The ground-state spin of Fe₈ as a sulfide-bridged doubly bridged double cubane

Sites 1, 2, 7, 8 are Fe³⁺ (s = 5/2); sites 3, 4, 5, 6 are Fe²⁺ (s = 2). H = Σ J Sᵢ·Sⱼ over 14 bonds (model values, cm⁻¹):
J = 250 on 1–2, 7–8
J = 150 on 3–4, 5–6
J = 100 on 1–3, 1–4, 2–3, 2–4, 3–6, 4–5, 5–7, 5–8, 6–7, 6–8
Without diagonalizing, which total spin from 0 to 18 has the least energy E(S)? M is the total Sᶻ.

Bounds are rounded outwards (lower ones down, upper ones up). Differences and the percentage come from the printed bounds.

Lieb–Mattis fails on the loop 1–2–3–1, with its 3 antiferromagnetic bonds. A best collinear state turns 2, 3, 5, 7 down and frustrates 1–4, 2–3, 5–7, 6–8, for an energy −9125 + 2×2000 = −5125 and |M| = 0.

S(A) sums the spins on the sites A, and a ⊗ b → c gives the sizes of two spins and of their sum. In a coupled state Sᵢ acts as gᵢS(A) (projection theorem), with g = 1 at first. Joining A to B adds the energy K times the product S(A)·S(B), where K = Σ J gᵢgⱼ over the bonds between them:
  Align S(3,5) to 4: g = 1/2.
  Align S(4,6) to 4: g = 1/2.
  S₁ with S₂, 5/2 ⊗ 5/2 → 0: product (0 − 8.75 − 8.75)/2 = −8.75, K = 250, energy −2187.5.
  S₇ with S₈, 5/2 ⊗ 5/2 → 0: product (0 − 8.75 − 8.75)/2 = −8.75, K = 250, energy −2187.5.
  S(3,5) with S(4,6), 4 ⊗ 4 → 0: product (0 − 20 − 20)/2 = −20, K = 2×150×(1/2)×(1/2) + 2×100×(1/2)×(1/2) = 125, energy −2500.
So min E ≤ −2×2187.5 − 2500 = −6875, with S = 0. A matrix-product state certifies E(0) ≤ −6887.9. Any sector with a lower bound above that is out.

Split H − 250M into solvable pieces, whose minima add up to a lower bound. M′ is a piece's own M:
  150 S₁·S₂ − 150M′ is least at 5/2 ⊗ 5/2 → 0: 150×(−8.75) − 150×0 = −1312.5; likewise S₇·S₈
  50 S₃·S₆ − 50M′ is least at 2 ⊗ 2 → 0: 50×(−6) − 50×0 = −300; likewise S₄·S₅
  50 S(1,2,3,4)² − 100M′ is least at spin 0: 50×0 − 100×0 = 0; likewise S(5,6,7,8)²
  50 S(3,5)·S(4,6) − 100M′ is least at 4 ⊗ 4 → 1: 50×(−19) − 100×1 = −1050
Bonds in several pieces get their full J: 150 + 100 = 250 on 1–2; 100 + 50 = 150 on 3–4; 2×50 = 100 on 3–6 (and bonds equivalent by symmetry). The pieces' fields total 150 + 100 = 250 on 1, 2, 7, 8; 2×100 + 50 = 250 on 3, 4, 5, 6. Subtract the squares' s(s+1) terms, 2950. The sum is −2×1312.5 − 2×300 − 1050 − 2950 = −7225, so at M = S, E(S) ≥ −7225 + 250S. That reaches −6887.9 at S ≈ 1.35, and excludes S ≥ 2.

A moment bound minimizes ⟨H⟩ requiring only ⟨O†O⟩ ≥ 0 for spin polynomials O of a given degree (at degree 3, scalars and vectors on connected sites), and that S² acts as S(S+1) in the moments used. Optimality adds two facts about a sector's lowest state: ⟨[H, Sᵢ·Sⱼ×Sₖ]⟩ = 0, and ⟨[O, [H, O]]⟩ ≥ 0 for O = Σ c Sᵢ·Sⱼ. Certified bounds on E(S) (costs are for S = 0):
S | multiplets | degree 1 (7 moments, <0.1 s) ≥ | degree 2 (67, <0.1 s) ≥ | + optimality (67, <0.1 s) ≥ | + degree 3 (278, 0.6 s) ≥ | trial ≤
0 | 1650 | −7375.1 | −6889.2 | −6889.2 | −6888.1 | −6887.9
1 | 4735 | −7287.6 | −6766.4 | −6766.1 | −6762.5 | −6762.1
The spins not listed are already excluded.

Degree 1 removes none; degree 2 removes S = 1. E(0) is enclosed to 0.2 cm⁻¹ (0.0029% of 6887.9). So the ground state has S = 0, as the collinear state suggests. The lowest level of another spin lies between −6762.5 + 6887.9 = 125.4 and −6762.1 + 6888.1 = 126 cm⁻¹ higher.

Uncertified, symmetrized ⟨Sᵢ·Sⱼ⟩ at S = 0 in the last relaxation (trial state in brackets), for one bond of each symmetry class: −8.75 (−8.75) on 1–2, 0.00 (0.00) on 1–3, −5.24 (−5.24) on 3–4, −4.71 (−4.71) on 3–6.